Weighted Anderson clusters for a spin-½ Heisenberg strip with four sites, one triangle and one pentagon per cell

Each cell n ∈ ℤ has spins aₙ, bₙ, cₙ and dₙ of length ½ (ħ = 1), and

H = Σₙ [aₙ·bₙ + bₙ·dₙ + aₙ·dₙ + cₙ·aₙ₊₁ + dₙ·cₙ₊₁ + 0.25 cₙ·cₙ₊₁].

Bound the ground-state energy per cell, e, by sharing each coupling among its copies in a finite cluster, equally and then optimally.

Gaps come from the printed, rounded bounds.

If the translates of K add up to H, then e is at least K's lowest level. All bounds are verified and rounded outwards. On the consecutive sites c₁, d₁, a₂, b₂, c₂, d₂ (written c₁…d₂), equal shares give

K = a₂·b₂ + b₂·d₂ + a₂·d₂ + c₁·a₂ + d₁·c₂ + (1/4) c₁·c₂.

The sectors of K begin at −(21 + 2√57)/16 ≈ −2.2562 for total spin 0 (5 multiplets), −1.760 for 1 (9), −0.700 for 2 (5) and 1.3125 for 3 (1). So e ≥ −2.257.

On c₁…a₃, equal shares give

K = a₂·b₂ + b₂·d₂ + a₂·d₂ + (1/2) (c₁·a₂ + c₂·a₃) + d₁·c₂ + (1/4) c₁·c₂.

The sectors of K begin at −1.942 for total spin ½ (14 multiplets), −1.666 for 3/2 (14), −0.398 for 5/2 (6) and 1.3125 for 7/2 (1). So e ≥ −1.942.

The lowest multiplet has ⟨c₁·a₂⟩ = −0.74 and ⟨c₂·a₃⟩ = −0.25. To first order, moving part of a positive coupling to a copy with a higher mean raises the level. Optimizing and rounding gives

K = a₂·b₂ + b₂·d₂ + a₂·d₂ + c₂·a₃ + d₁·c₂ + 0.25 c₁·c₂.

The sectors of K begin at −(17 + 2√33)/16 ≈ −1.781 for total spin ½, −(17 + 2√33)/16 ≈ −1.781 for 3/2, −0.281 for 5/2 and 1.3125 for 7/2. So e ≥ −1.781.

Matrix-product states of bond dimension χ give e ≤ −1.290 (χ = 2), −1.573 (χ = 4), −1.634 (χ = 8), −1.641 (χ = 16), −1.644 (χ = 32) and −1.645 (χ = 48). For 12 of the 28 clusters tried, picked by their results, the table has the lower bound with equal shares, that level's total spin, and the bound with optimized shares. A gap is the distance to −1.645 as a fraction of |e| ≈ 1.645.

cluster | spins | states | equal shares | total spin | gap | optimized | gap | time
c₁…d₂ | 6 | 64 | −2.257 | 0 | 37% | −2.257 | 37% | 0.02 s
c₁…a₃ | 7 | 128 | −1.942 | ½ | 18% | −1.781 | 8.3% | 0.04 s
b₁…a₃ | 8 | 256 | −1.978 | 1 | 20% | −1.777 | 8.0% | 0.05 s
a₁…a₃ | 9 | 512 | −1.942 | ½ | 18% | −1.727 | 5.0% | 0.06 s
a₁…b₃ | 10 | 1024 | −2.060 | 0 | 25% | −1.718 | 4.4% | 0.2 s
b₁…c₃ | 10 | 1024 | −2.028 | 0 | 23% | −1.760 | 7.0% | 0.1 s
c₁…d₃ | 10 | 1024 | −1.823 | 1 | 11% | −1.722 | 4.7% | 0.2 s
d₁…a₄ | 10 | 1024 | −1.781 | 0 | 8.3% | −1.710 | 4.0% | 0.1 s
d₁…b₄ | 11 | 2048 | −1.854 | ½ | 13% | −1.699 | 3.3% | 0.2 s
a₁…d₃ | 12 | 4096 | −1.855 | 1 | 13% | −1.684 | 2.4% | 0.6 s
a₁…a₄ | 13 | 8192 | −1.794 | ½ | 9.1% | −1.683 | 2.3% | 0.9 s
d₁…a₅ | 14 | 16384 | −1.743 | 0 | 6.0% | −1.681 | 2.2% | 2 s

So −1.681 ≤ e ≤ −1.645. The lower bound comes from the row d₁…a₅, whose shares are listed below. Optimized, a₁…a₃ already beats the −1.743 of 14 spins with equal shares.

On d₁…a₅, the rounded shares below, listed from left to right, prove e ≥ −1.681. At the optimum, some state of the lowest level gives all copies of a term one mean. The means are uncertified.

term | copies' means at equal shares | new shares | common mean at the optimum | trial state
aₙ·bₙ | −0.75, −0.43, 0.00 | 0.32, 0.19, 0.49 | −0.394 | −0.578
bₙ·dₙ | 0.00, −0.43, −0.75 | 0.49, 0.19, 0.32 | −0.394 | −0.173
aₙ·dₙ | 0.00, 0.14, 0.00 | 0.4, 0.2, 0.4 | 0.075 | 0.052
cₙ·aₙ₊₁ | −0.41, −0.49, −0.56 | 0.14, 0.77, 0.09 | −0.476 | −0.348
dₙ·cₙ₊₁ | −0.56, −0.49, −0.41 | 0.09, 0.77, 0.14 | −0.476 | −0.583
cₙ·cₙ₊₁ | −0.12, −0.12 | 0.125, 0.125 | −0.062 | −0.056

Periodic rings have the uncertified energies per cell −1.6507 for 3 cells (inside [−1.681, −1.645]) and −1.6714 for 4 (inside).

With coupling J on cₙ·cₙ₊₁, the cluster c₁…a₃ has these rounded best shares. The upper bounds use χ ≤ 16.

J | equal-share bound | shares of cₙ·aₙ₊₁ | e ≥ | e ≤
0.125 | −1.936 | 0, 1 | −1.763 | −1.636
0.375 | −1.954 | 0, 1 | −1.804 | −1.649
0.5 | −1.971 | 0, 1 | −1.833 | −1.661
0.75 | −2.022 | 0, 1 | −1.906 | −1.699